Closing an energy window from both sides: 8 electrons in 7 orbitals of thiozone

Thiozone (S₃, SMILES S=S=S, with its heavy atoms numbered from the left). It lies in the yz plane. Bond lengths in Å: S1–S2, S2–S3 1.93. We keep 8 electrons in 7 localized RHF/cc-pVDZ orbitals, and freeze the other 40. Filled in the mean field: 1 = πx(S1–S2), 2 = πx(S2–S3), 3 = p(S1), 4 = p(S3). Empty: 5 = πx*(S1–S2–S3), 6 = outer σ(S1–S2–S3), 7 = outer σ′(S1–S2–S3). Outer orbitals lie beyond the valence shells.

H = Σ h_pq E_pq + ½ Σ (pq|rs)(E_pq E_rs − δ_qr E_ps), where E_pq = a_p†a_q + b_p†b_q, and a and b annihilate up and down electrons. Our bounds are for this finite model, defined by these rounded integrals, with h_pq = h_qp, (pq|rs) = (qp|rs) = (rs|pq) and all others zero. Repulsion integrals under 5 were replaced by their mean field. All energies are in millihartree.
h11 = −2355, h22 = −2355, h33 = −2301, h44 = −2301, h55 = −2181, h66 = −1637, h77 = −1572, h12 = −66, h15 = −1, h25 = −1, h34 = −18, h36 = 46, h46 = 46
(11|11) = 379, (11|22) = 234, (11|33) = 359, (11|44) = 194, (11|55) = 306, (11|66) = 280, (11|77) = 299, (22|22) = 379, (22|33) = 194, (22|44) = 359, (22|55) = 306, (22|66) = 280, (22|77) = 299, (33|33) = 458, (33|44) = 173, (33|55) = 273, (33|66) = 300, (33|77) = 307, (44|44) = 458, (44|55) = 273, (44|66) = 300, (44|77) = 307, (55|55) = 316, (55|66) = 280, (55|77) = 297, (66|66) = 308, (66|77) = 295, (77|77) = 331
(12|12) = 24, (13|13) = 18, (15|15) = 83, (16|16) = 5, (17|17) = 31, (24|24) = 18, (25|25) = 83, (26|26) = 5, (27|27) = 31, (35|35) = 8, (36|36) = 39, (37|37) = 31, (45|45) = 8, (46|46) = 39, (47|47) = 31, (56|56) = 5, (57|57) = 28, (67|67) = 10
(11|12) = 11, (11|15) = 43, (11|17) = −11, (11|25) = −62, (11|36) = −27, (11|46) = 15, (11|57) = 19, (22|12) = 11, (22|15) = −62, (22|25) = 43, (22|27) = 11, (22|36) = 15, (22|46) = −27, (22|57) = −19, (33|12) = −10, (33|15) = 81, (33|25) = −50, (33|27) = −10, (33|36) = −59, (33|46) = 18, (33|57) = 23, (44|12) = −10, (44|15) = −50, (44|17) = 10, (44|25) = 81, (44|36) = 18, (44|46) = −59, (44|57) = −23, (55|12) = 16, (55|15) = −19, (55|25) = −19, (55|36) = −8, (55|46) = −8, (66|36) = −13, (66|46) = −13, (77|12) = −8, (77|15) = 13, (77|17) = 9, (77|25) = 13, (77|27) = −9, (77|36) = −18, (77|46) = −18
(12|15) = −30, (12|17) = −8, (12|25) = −30, (12|27) = 8, (12|36) = 11, (12|46) = 11, (13|35) = 11, (15|17) = 10, (15|25) = −7, (15|27) = −10, (15|36) = −31, (15|46) = 8, (15|57) = 14, (17|25) = 10, (17|27) = −8, (17|57) = 8, (24|45) = 11, (25|27) = −10, (25|36) = 8, (25|46) = −31, (25|57) = −14, (27|57) = 8, (37|67) = −8, (47|67) = −8

We want a narrow window on the energy E of the lowest singlet. Is the lower bound or the trial state more at fault? The variational 2-RDM (two-electron reduced density matrix) lower bound, or bootstrap, is a semidefinite program. Its unknowns are the one- and two-body moments (expectation values), and it minimizes ⟨H⟩ under conditions that the true state meets. The moments that it finds, the minimizer, need not be those of any state. They can be taken real, and averaged over spin rotations and the changes of orbitals' signs that leave H unchanged. We start with the sum rules ⟨N⟩ = 8, ⟨E_pq N⟩ = 8⟨E_pq⟩ and ⟨S²⟩ = 0, and with ⟨O†O⟩ ≥ 0 for every O that removes two electrons (the P condition), adds two (Q) or moves one (G). At each step we try further conditions, going on to larger ones, up to a limit, if none gains much. We shortlist them by their results, and from that list keep the cheapest that gains at least three quarters as much as the best. We then try some larger trial states, and take the smallest that would gain more than that condition did. As if full CI were out of reach, we allow at most 416 coefficients.

For orbital 1, say, n1 = E11, m1 = 2 − n1, S1 is its spin, and z1, s1 and d1 project on zero, single and double occupation. A configuration lists the number of electrons in each orbital. The upper bound comes from a cheap configuration-interaction (CI) trial state, here CI in the configurations 2222000, 2022200, 0222200, 2121110, 1212110, 1122101, 2220020, 2202020, 2220002 and 2202002, at −11053.919. Its main configurations, with their weights rounded down, are 2222000 94.4%, 2022200 2.5%, 0222200 2.5%, 2121110 0.18%, 1212110 0.18%, 1122101 0.05%. We start from the minimizer's likeliest configuration, and add others, now and later, in order of their gains in perturbation theory. Numbers are computed in floating point unless they are called proved. Proved bounds are rounded outwards. Unproved energies and gains can be off by 1 in their last digit, as we round them so that they add up. Working uses the printed numbers, an expectation value given without working uses the unrounded moments, and a 0 may be a small number rounded.

Step 1. P, Q and G give −11065.608, which leaves a gap of 11.689. We show a few of the moments, rounded, in units of 10⁻⁴. We mostly pick ones that differ a lot from the trial state's, or that a test below depends on.
moment | meaning | trial state | minimizer
m1 | holes in πx(S1–S2) | 524 | 889
n5 | electrons in πx*(S1–S2–S3) | 1042 | 1786
m3n6 | holes in p(S1) times electrons in outer σ(S1–S2–S3) | 35 | 103
m4n6 | holes in p(S3) times electrons in outer σ(S1–S2–S3) | 35 | 103
n6n7 | electrons in outer σ(S1–S2–S3) times electrons in outer σ′(S1–S2–S3) | 0 | 74
E21 | an electron from πx(S1–S2) to πx(S2–S3) | 0 | 616
E76² | a pair from outer σ(S1–S2–S3) to outer σ′(S1–S2–S3) | 13 | 29
Against the trial state, the minimizer changes the terms of H that move no electrons by +20.13. Among the others, it saves most on moving an electron from πx(S1–S2) to πx(S2–S3) (−6.86), then a pair from πx(S1–S2) to πx*(S1–S2–S3) (−3.01), then a pair from πx(S2–S3) to πx*(S1–S2–S3) (−3.01).
With K = n5 + n6 + n7 electrons excited, ⟨K(K − 1)⟩/⟨K⟩ would be 1 for double excitations alone. It is 1.00 in the trial state and 1.15 in the minimizer, whose excitations come in larger bunches.

Erdahl's T1 condition is ⟨O†O + OO†⟩ ≥ 0 for any sum O of products of three annihilators. The three-body terms cancel. T2 is like T1, but for products of a creator followed by two annihilators. The negative eigenvalues of the whole T1 matrix, over spin orbitals, add up to −677 in those units, with most weight on products of the orbitals 346 (9%), 137 (8%), 247 (8%) and 127 (7%). Those of T2 add up to −3046, led by 6†17 (4%), 6†27 (4%), 6†57 (3%) and 7†56 (3%).

To find the numbered tests, we scan thousands of simple inequalities at the minimizer, and pick a few that it breaks, favouring short ones with a large estimated gain.

(1) An odd number of electrons in p(S1), p(S3) and outer σ(S1–S2–S3) leaves a net spin. With Y = m3 + m4 − n6 − 1 and T = S3 + S4 + S6, Y + 2Tz is odd, so its square is at least 1, and averaging over rotations gives 3Y² + 4T² ≥ 3.
⟨Y²⟩ = ⟨1 − m3 − m4 + 3 n6 + 2 z3 + 2 z4 + 2 d6 + 2 m3m4 − 2 m3n6 − 2 m4n6⟩ = 10000 − 77 − 77 + 3(87) + 2(20) + 2(20) + 2(24) + 2(44) − 2(103) − 2(103) = 9911
⟨T²⟩ = ⟨¾ s3 + ¾ s4 + ¾ s6 + 2 S3·S4 + 2 S3·S6 + 2 S4·S6⟩ = ¾(38) + ¾(38) + ¾(40) + 2(6) + 2(−21) + 2(−21) = 15
⟨3Y² + 4T² − 3⟩ = 3(9911) + 4(15) − 30000 = −207, which is impossible. The trial state gives 0.

(2) An orbital that is empty or doubly occupied acts as a spin ½ (Anderson's pseudospin), which adding a pair flips. W = ¼[(n6 − 1)(n7 − 1) + (E67² + E76²)] is a product of the pseudospins of outer σ(S1–S2–S3) and outer σ′(S1–S2–S3). It is ¼ or −¾ if neither is singly occupied, and otherwise 0. So W ≤ ¼(1 − s6).
⟨¼(1 − s6) − W⟩ = ⟨¼ n7 + ½ d6 − ¼ n6n7 − ½ E76²⟩ = ¼(59) + ½(24) − ¼(74) − ½(29) = −6.25, which is impossible. The trial state gives 1.6. Mixing in 6.25/7.85 ≈ 80% of the trial state would repair it, so alone it can close at most that much of the gap.

T2′ extends T2 by letting each of its two squares add its own single annihilators, on any of the same orbitals, to O. Braces limit O to some orbitals. Three sets in braces give the orbitals for each of O's three factors. Doublet or quartet limits O to that spin.
A condition's cost is its number of Lagrange multipliers: one for an equation or inequality, and r(r + 1)/2 for each spin block with r rows, which makes 3724 for P, Q and G. Its least eigenvalue is that of its matrix at the current minimizer, in the moments' units, with a row for each distinct product of operators. Its gain is the rise in the bound when we add it and solve again.
To search for good orbitals for a type of condition, we estimate the gains of many choices, solve with up to three of the most promising, and list the best. Other candidates may just take the orbitals of a numbered test. In all we solve with 15 conditions, and list 8.
condition | cost | least eigenvalue | gain
(1) alone | 1 | – | 0.209
(2) alone | 1 | – | 0.127
(1) for every choice of orbitals | 35 | – | 0.209
(2) for every choice of orbitals | 42 | – | 0.129
T1 on {2,3,4,6} | 220 | −12 | 0.261
T2′ on {3,4,6} | 606 | −11 | 0.296
T1 on {3,6}{3,7}{1,2,3,4,5} | 619 | −10 | 0.343
quartet T2 on {1,3,4,5,6,7}†{1,5,7}{2,5,7} | 666 | −14 | 0.795
We keep quartet T2 on {1,3,4,5,6,7}†{1,5,7}{2,5,7}, and the gap falls to 10.894.

We can also lower the upper bound. The trial state has 13 coefficients, one for each spin-adapted configuration, and we try some with more.
trial state | coefficients | fall in energy
the same CI with 1122200, 2022101, 0222101, 2022002 and 0222002 added | 18 | 4.999
the same CI with 1122200, 2022101, 0222101, 2022002, 0222002, 1221110, 2112110, 2021210 and 0212210 added | 24 | 5.768
CISD (up to two electrons moved from 2222000) | 91 | 6.828
multireference CISD (up to two electrons moved from 2222000 or 2022200) | 148 | 7.698
We move to the same CI with 1122200, 2022101, 0222101, 2022002 and 0222002 added, at −11058.918, and the gap falls to 5.895.

Step 2. The unit is now 10⁻⁵.
moment | meaning | trial state | minimizer
d6 | outer σ(S1–S2–S3) doubly occupied | 85 | 240
m2 | holes in πx(S2–S3) | 7376 | 8835
n5 | electrons in πx*(S1–S2–S3) | 14562 | 17750
n6n7 | electrons in outer σ(S1–S2–S3) times electrons in outer σ′(S1–S2–S3) | 0 | 488
E51 | an electron from πx(S1–S2) to πx*(S1–S2–S3) | 0 | −5268

The negative eigenvalues of T1 add up to −3852, led by 346 (13%), 247 (9%), 356 (7%) and 137 (6%). Those of T2 add up to −21529, led by 6†27 (3%), 6†17 (3%), 6†57 (3%) and 7†56 (3%).

(3) The spin of outer σ(S1–S2–S3) can't pair fully with p(S1) and p(S3) at once. They have spin j ≤ 1, and its product with a spin ½ is at least −(j + 1)/2. So S6·(S3 + S4) ≥ −s6.
⟨s6 + S3·S6 + S4·S6⟩ = 384 + (−208) + (−218) = −42, which is impossible. The trial state gives 80. So alone it can close at most 42/122 ≈ 34% of the gap.

(4) This tests the amplitude for moving a pair from outer σ(S1–S2–S3) to outer σ′(S1–S2–S3) with the T2 operators u = E67a5, v = E76a5 and w = E37a1, writing (u,v) for ⟨u†v + vu†⟩.
(u,u) = ⟨n6 − ½ n5n6 + ½ n5n7 − ½ n6n7 − 2 S6·S7⟩ = 864 − ½(981) + ½(561) − ½(488) − 2(38) = 334
(v,v) = ⟨n7 + ½ n5n6 − ½ n5n7 − ½ n6n7 − 2 S6·S7⟩ = 534 + ½(981) − ½(561) − ½(488) − 2(38) = 424
(w,w) = ⟨m1 − ½ m1m3 − ½ m1n7 + ½ m3n7 − 2 S3·S7⟩ = 8830 − ½(321) − ½(566) + ½(375) − 2(−30) = 8634
(u,v) = ⟨E76²⟩ = 328
(u,w) = ⟨−½ E63E15⟩ = −½(−2396) = 1198
(v,w) = 0
For O = 7u − 5v − w, (O,O) = 49(334) + 25(424) + 8634 − 70(328) − 14(1198) + 10(0) = −4132, which is impossible. The trial state gives 16368.

We can ask that a few orbitals have a positive reduced density matrix, with only the electron numbers and spins that the other orbitals can complete. Its higher moments are new unknowns, shared with any other condition on those orbitals. A density matrix has a row for each allowed state. Higher moments are chosen to make the least eigenvalue as large as possible, even where kept conditions share them.
We solve with 29 conditions, and list 9. From a long list like this one we also drop some at random, but never the best of all.
condition | cost | least eigenvalue | gain
(3) alone | 1 | – | 0.024
(4) with any coefficients | 6 | −56 | 0.049
T1 on {6}{3,4,5}{1,2,3,4} | 255 | −81 | 0.187
T2 on {3,6,7}†{1,5}{6,7} | 378 | −85 | 0.207
T1 on {3,6}{3,7}{1,2,3,4,5} | 619 | −92 | 0.150
quartet T2 on {1,3,4,6,7} | 1275 | −88 | 0.341
density matrices of {3,4,5,6} and {3,4,6,7} | 1804 | −3.5 | 0.727
T1 on {1,2,3,4,5,6} | 2695 | −84 | 0.364
T2′ on {3,6,7}†{5,6,7}{1,2,4,6,7} | 4944 | −128 | 0.381
We keep the density matrices of {3,4,5,6} and {3,4,6,7}, and the gap falls to 5.168.

trial state | coefficients | fall in energy
the same CI with 2122100 and 1222100 added | 20 | 1.261
CI with a fixed number of electrons in each group of orbitals (2 in {1,5}, 2 in {2,7}, 2 in {3}, 2 in {4,6}) | 37 | −21.983
multireference CISD (up to two electrons moved from 2222000 or 2022200) | 148 | 2.699
CI with at most two singly occupied orbitals | 245 | −2.109
We move to the same CI with 2122100 and 1222100 added, at −11060.179, and the gap falls to 3.907.

Step 3. The unit is now 10⁻⁴.
moment | meaning | trial state | minimizer
m3 | holes in p(S1) | 28 | 72
m4 | holes in p(S3) | 28 | 72
n5 | electrons in πx*(S1–S2–S3) | 1672 | 1781
E51E63 | electrons from πx(S1–S2) to πx*(S1–S2–S3) and from p(S1) to outer σ(S1–S2–S3) | 753 | 981
E52E64 | electrons from πx(S2–S3) to πx*(S1–S2–S3) and from p(S3) to outer σ(S1–S2–S3) | 753 | 984
Against the trial state, the minimizer changes the terms of H that move no electrons by +6.23. Among the others, it saves most on moving two electrons from πx(S2–S3) and p(S3) to πx*(S1–S2–S3) and outer σ(S1–S2–S3) (−1.43), then two electrons from πx(S1–S2) and p(S1) to πx*(S1–S2–S3) and outer σ(S1–S2–S3) (−1.41), then an electron from πx(S1–S2) to πx*(S1–S2–S3) (−0.76).

The negative eigenvalues of T1 add up to −161, led by 247 (12%), 137 (8%), 357 (7%) and 457 (6%). Those of T2 add up to −1167, led by 6†57 (3%), 6†27 (3%), 7†56 (3%) and 6†17 (3%).

We solve with 14 conditions, and list 9.
condition | cost | least eigenvalue | gain
density matrices of {1,2,5}, {1,2,7}, {1,5,7} and {2,5,7} | 420 | −0.39 | 0.173
T1 on {1,2,3,5,7} | 875 | −4.2 | 0.029
quartet T2 on {1,2,3,5,6} | 1275 | −3.5 | 0.039
T2′ on {3,6,7}†{5,6,7}{1,2,4,6,7} | 4944 | −3.9 | 0.049
all of T1 | 6958 | −8.2 | 0.253
T2 on {2,3,4,6}†{3,4,5}{1,2,3,4,5,6} | 7062 | −9.4 | 0.118
quartet T2 | 10878 | −9.4 | 0.708
T2 on {1,2,3,4,5,6}†{3,4,5}{1,2,3,4,6} | 14874 | −11 | 0.363
T2 on {1,2,3,4,5,6,7}†{3,4,5,6}{1,2,3,4,6,7} | 45402 | −17 | 1.274
We keep T2 on {1,2,3,4,5,6,7}†{3,4,5,6}{1,2,3,4,6,7}, and the gap falls to 2.633.

trial state | coefficients | fall in energy
CI with no singly occupied orbital (DOCI) | 35 | −10.024
CISD (up to two electrons moved from 2222000) | 91 | 0.568
multireference CISD (up to two electrons moved from 2222000 or 2022200) | 148 | 1.438
CISDT (up to three electrons moved from 2222000) | 255 | 1.668
We move to multireference CISD (up to two electrons moved from 2222000 or 2022200), at −11061.617, and the gap falls to 1.195.

We stop here, as the conditions have grown too costly.

These three additions cost 47872. Leaving out each addition in turn would lose 0.245, 0.026 and 1.274. For comparison, with the last trial state, P, Q and G would leave 2.855 with all of T1 at a cost of 6958, or 0.722 with all of T2′ at a cost of 74781.

For the conditions that we kept, the Lagrange multipliers write H as a constant plus terms with nonnegative expectation values (a sum-of-squares certificate, too long to print). Rounding them and the trial state, checking in exact arithmetic and rounding the result outwards proves −11062.813 ≤ E ≤ −11061.616.
Evaluating the certificate in the trial state shows where the remaining gap is, rounded so as to add up: 0.102 in P, 0.221 in Q, 0.155 in G, 0.046 in quartet T2 on {1,3,4,5,6,7}†{1,5,7}{2,5,7}, 0.005 in the density matrices of {3,4,5,6} and {3,4,6,7} and 0.666 in T2 on {1,2,3,4,5,6,7}†{3,4,5,6}{1,2,3,4,6,7}. Full CI, which is affordable here, gives −11062.221, so 0.604 of the gap is the trial state's own error.